Casimir bounds for Mn₈ as a ring of 8 with third-neighbour bonds

All 8 sites are Mn³⁺ (s = 2). H = Σ J Sᵢ·Sⱼ over 16 bonds (model values, cm⁻¹):
J = 12 on 1–4, 1–6, 2–5, 2–7, 3–6, 3–8, 4–7, 5–8
J = −4 on 1–2, 1–8, 2–3, 3–4, 4–5, 5–6, 6–7, 7–8
Bound E₀, the lowest of its 390,625 energies, by splitting H into solvable pieces.

Bounds are rounded outwards (lower ones down, upper ones up). Gaps, the slack and its shares come from the printed numbers.

If H is a sum of pieces, E₀ is at least the sum of their lowest eigenvalues. S(A) sums the spins on the sites A, so S(A)² = Σ s(s+1) + 2Σ Sᵢ·Sⱼ. Two such spins of sizes a and b, coupled to c (written a ⊗ b → c), have S(A)·S(B) = [c(c+1) − a(a+1) − b(b+1)]/2. Images are under the 16 symmetries generated by (2 8)(3 7)(4 6) and (1 2 3 4 5 6 7 8).

Minimizing each bond, E₀ ≥ −8×4×2×2 − 8×12×2×(2 + 1) = −704. That would need S₁·S(4,6) = −2×6 = −12, below its minimum −10.

A star is a site with some of its neighbours. A linear program shares the couplings among stars:
  6 S₁·S(4,6) ≥ −6×2×(4 + 1) = −60 [8 images]
  −4 S₁·S₂ ≥ −4×2×2 = −16; likewise S₁·S₈, S₂·S₃, S₃·S₄, S₄·S₅, S₅·S₆, S₆·S₇ and S₇·S₈
Pairs in several pieces get their full J: 2×6 = 12 on 1–4 (and pairs equivalent by symmetry). So E₀ ≥ −8×60 − 8×16 = −608. Bicliques such as S(1,3,5,7)·S(2,4,6,8) gain nothing.

S(A)², S(B)² and S(A)·S(B) commute, so mixed pieces are solvable too, bonded or not:
  −1.95 S(1,2)·S(3,8) + 0.175 S(1,2)² + 1.95 S(3,8)² is least at 4 ⊗ 2 → 6: −1.95×8 + 0.175×20 + 1.95×6 = −0.4 [8 images]
  1.8 S(1,2)·S(4,7) + 0.225 S(1,2)² + 2.25 S(4,7)² is least at 4 ⊗ 2 → 2: 1.8×(−10) + 0.225×20 + 2.25×6 = 0 [8 images]
  −0.45 S₁·S(2,8) + 0.15 S(2,8)² is least at 2 ⊗ 3 → 5: −0.45×6 + 0.15×12 = −0.9 [8 images]
Pairs in several pieces get their full J: 0.45 + 0.35 − 2×0.45 − 2×1.95 = −4 on 1–2; 2×1.8 + 0.3 − 2×1.95 = 0 on 1–3; 4.5 + 3.9 + 2×1.8 = 12 on 1–4 (and pairs equivalent by symmetry). Subtract the squares' s(s+1) terms, 76×6 = 456. So E₀ ≥ −8×0.4 − 8×0.9 − 456 = −466.4.

Any state's mean energy bounds E₀ from above. A collinear state with 2, 3, 4 down frustrates 1–2, 1–6, 4–5, 5–8 and gives −6×48 − 6×16 + 2×16 + 2×48 = −256. In a coupled state Sᵢ acts as gᵢS(A) (projection theorem), with g = 1 at first. Joining A to B adds the energy K times the product S(A)·S(B), where K = Σ J gᵢgⱼ over the bonds between them:
  Align S(3,4) to 4: g = 1/2, inner bonds −4×4 = −16.
  Align S(7,8) to 4: g = 1/2, inner bonds −4×4 = −16.
  S₂ with S₅, 2 ⊗ 2 → 2: product (6 − 6 − 6)/2 = −3, K = 12, energy −36; g scales by 1/2 and 1/2.
  S₁ with S₆, 2 ⊗ 2 → 2: product (6 − 6 − 6)/2 = −3, K = 12, energy −36; g scales by 1/2 and 1/2.
  S(2,5) with S(3,4), 2 ⊗ 4 → 6: product (42 − 6 − 20)/2 = 8, K = −2×4×(1/2)×(1/2) = −2, energy −16; g scales by (6 + 8)/42 = 1/3 and 2/3.
  S(2,3,4,5) with S(7,8), 6 ⊗ 4 → 2: product (6 − 42 − 20)/2 = −28, K = 2×12×(1/6)×(1/2) + 2×12×(1/3)×(1/2) = 6, energy −168; g scales by (42 − 28)/6 = 7/3 and −4/3.
  S(1,6) with S(2,3,4,5,7,8), 2 ⊗ 2 → 0: product (0 − 6 − 6)/2 = −6, K = −2×4×(7/18)×(1/2) + 2×12×(1/2)×(7/9) − 2×4×(−2/3)×(1/2) = 94/9, energy −188/3.
So E₀ ≤ −3×16 − 2×36 − 168 − 188/3 = −1052/3, with S = 0.

method | certified E₀ | relative gap to −431.04
16 bonds | ≥ −704.00 | 63%
+ 88 stars | ≥ −608.00 | 41%
+ 121 bicliques | ≥ −608.00 | 41%
24 pieces as above | ≥ −466.40 | 8.2%
best mixed pieces found (<0.1 s) | ≥ −466.06 | 8.1%
SDP, ⟨O†O⟩ ≥ 0 for O linear in the spins (4 moments, <0.1 s) | ≥ −543.06 | 26%
SDP, O quadratic (42 moments, <0.1 s) | ≥ −440.72 | 2.2%
collinear | ≤ −256.00 | 41%
coupled | ≤ −350.66 | 19%
matrix-product state (80 multiplets kept, S = 0, 2 s) | ≤ −431.04 | 0

Uncertified ⟨Sᵢ·Sⱼ⟩, averaged over images, in the matrix-product state (coupled state in brackets): 2.43 (1.71) on 1–2, −3.68 (−3.08) on 1–4. The last split's slack, −431.04 + 466.4 = 35.36, divides among its pieces by how far their means in that state (from unrounded correlations) exceed their minima:
piece | mean | minimum | share with images
−1.95 S(1,2)·S(3,8) + 0.175 S(1,2)² + 1.95 S(3,8)² | 2.0 | −0.4 | 54%
1.8 S(1,2)·S(4,7) + 0.225 S(1,2)² + 2.25 S(4,7)² | 1.46 | 0 | 33%
−0.45 S₁·S(2,8) + 0.15 S(2,8)² | −0.35 | −0.9 | 12%
Rounding makes the shares total 99%.